Replacing the long-range repulsion in the anion of pentalene by a short-range lower bound

The neutral parent is C₈H₆, with the SMILES C1=CC2=CC=CC2=C1. Its eight carbons, numbered in that order, have one π orbital each, and the nine bonds are 1–2–…–8, 1–8 and 3–7. The Hamiltonian is H = −Σ tᵢⱼhᵢⱼ + U Σ nᵢ↑nᵢ↓ + Σ Vᵢⱼ(nᵢ − 1)(nⱼ − 1), where hᵢⱼ = Σσ (c†ᵢσ cⱼσ + h.c.) hops along a bond. The hopping tᵢⱼ is 2.2 eV on 3–7, and 2.4 eV on the other bonds, with U = 11.13 eV. The geometry is idealized as flat, with bonds of 1.4 Å and regular rings. The last sum has each pair of atoms once. At r Å apart, Vᵢⱼ is the Mataga–Nishimoto form U/(1 + Ur/14.4) rounded to 0.01 eV, which at the shortest distances gives 5.35 eV at 1.40 Å, 4.05 eV at 2.265 Å and 3.64 eV at 2.66 Å.

E₀ is the lowest energy of this finite Pariser–Parr–Pople model with nine π electrons. How much of the repulsion can a short-range model keep, while staying below it as an operator?

Bounds are rounded outwards (lower ones down, upper ones up), and the uniform repulsion W is rounded down. Errors come from the printed numbers.

Up to one-body terms the repulsion is ½Σᵢⱼ Vᵢⱼnᵢnⱼ, with Vᵢᵢ = U. Its rows for inequivalent atoms are:
atom 1: 11.13, 5.35, 4.05, 2.90, 2.57, 2.90, 4.05, 5.35
atom 2: 5.35, 11.13, 5.35, 3.64, 2.90, 3.01, 4.05, 4.05
atom 3: 4.05, 5.35, 11.13, 5.35, 4.05, 4.05, 5.35, 4.05

Put xᵢ = nᵢ − ρᵢ, with ρ = (1.17, 1.08, 1.17, 1.08, 1.17, 1.08, 1.17, 1.08) rounded from the symmetry-averaged density of H's numerical ground state, so that Σxᵢ = 0; all eigenvalues below are on such neutral vectors. If V − W is positive semidefinite on them, dropping ½x·(V − W)x can only lower the energy. This is Onsager's argument, and it leaves the repulsion W and a one-body potential. The simpler model's ground state, tried in the full H, also gives an upper bound. A uniform on-site W can be as large as V's least eigenvalue, 4.669 eV, whose charge pattern is (0.00, 0.26, −0.61, 0.26, 0.00, −0.26, 0.61, −0.26). With W = 4.66 eV, the dropped term's mean in H's numerical ground state is spread over V's eigenvectors as follows.

eigenvalue v | ⟨x²⟩ along it | ½(v − 4.66)⟨x²⟩
4.669 | 0.5865 | 0.003
4.847 | 0.5442 | 0.051
5.080 | 0.5466 | 0.115
6.450 | 0.3331 | 0.298
7.003 | 0.3201 | 0.375
8.821 | 0.2339 | 0.487
12.010 | 0.1415 | 0.520

A small semidefinite program then chooses, for each of two ranges, a W that is positive semidefinite on neutral vectors and makes that mean nearly least, and V − W ⪰ 0 is checked exactly after rounding. The table has one entry of each symmetry class where some W isn't 0.

atom or pair | V | W on-site | W up to one bond
1 | 11.13 | 4.59 | 7.07
2 | 11.13 | 5.16 | 6.44
3 | 11.13 | 4.45 | 6.14
1–2 | 5.35 | 0 | 1.21
2–3 | 5.35 | 0 | 0.82
3–7 | 5.35 | 0 | 0.74

Each interacting model's energy is certified by Cholesky factorization in every spin sector, in about 4.9 s. The best determinant found gives −5.476 eV, which is 1.450 eV above the last row's upper bound. Errors are measured from that bound, as shares of this correlation energy.

W | largest eigenvalue of V − W | dropped term's mean in H's state | Σ⟨nᵢ↑nᵢ↓⟩ in the simpler model | E₀ ≥ | E₀ ≤ | lower bound's error
none (Hartree) | 12.01 | 8.153 | 2.47 | −16.757 | −5.070 | 678%
uniform on-site | 7.35 | 1.849 | 2.02 | −8.927 | −6.743 | 138%
on-site | 7.15 | 1.637 | 2.01 | −8.696 | −6.767 | 122%
up to one bond | 3.57 | 0.509 | 1.95 | −7.455 | −6.905 | 36%
all of V | 0.00 | 0.000 | 1.92 | −6.927 | −6.926 | –

Cutting V off in the fluctuations x, while keeping the one-body potential, isn't safe. Taking U alone or U and the bonds' Vᵢⱼ as W leaves least eigenvalues of −6.46 and −7.69 eV in V − W, and gives energies of about −1.172 and −6.899 eV, both above E₀.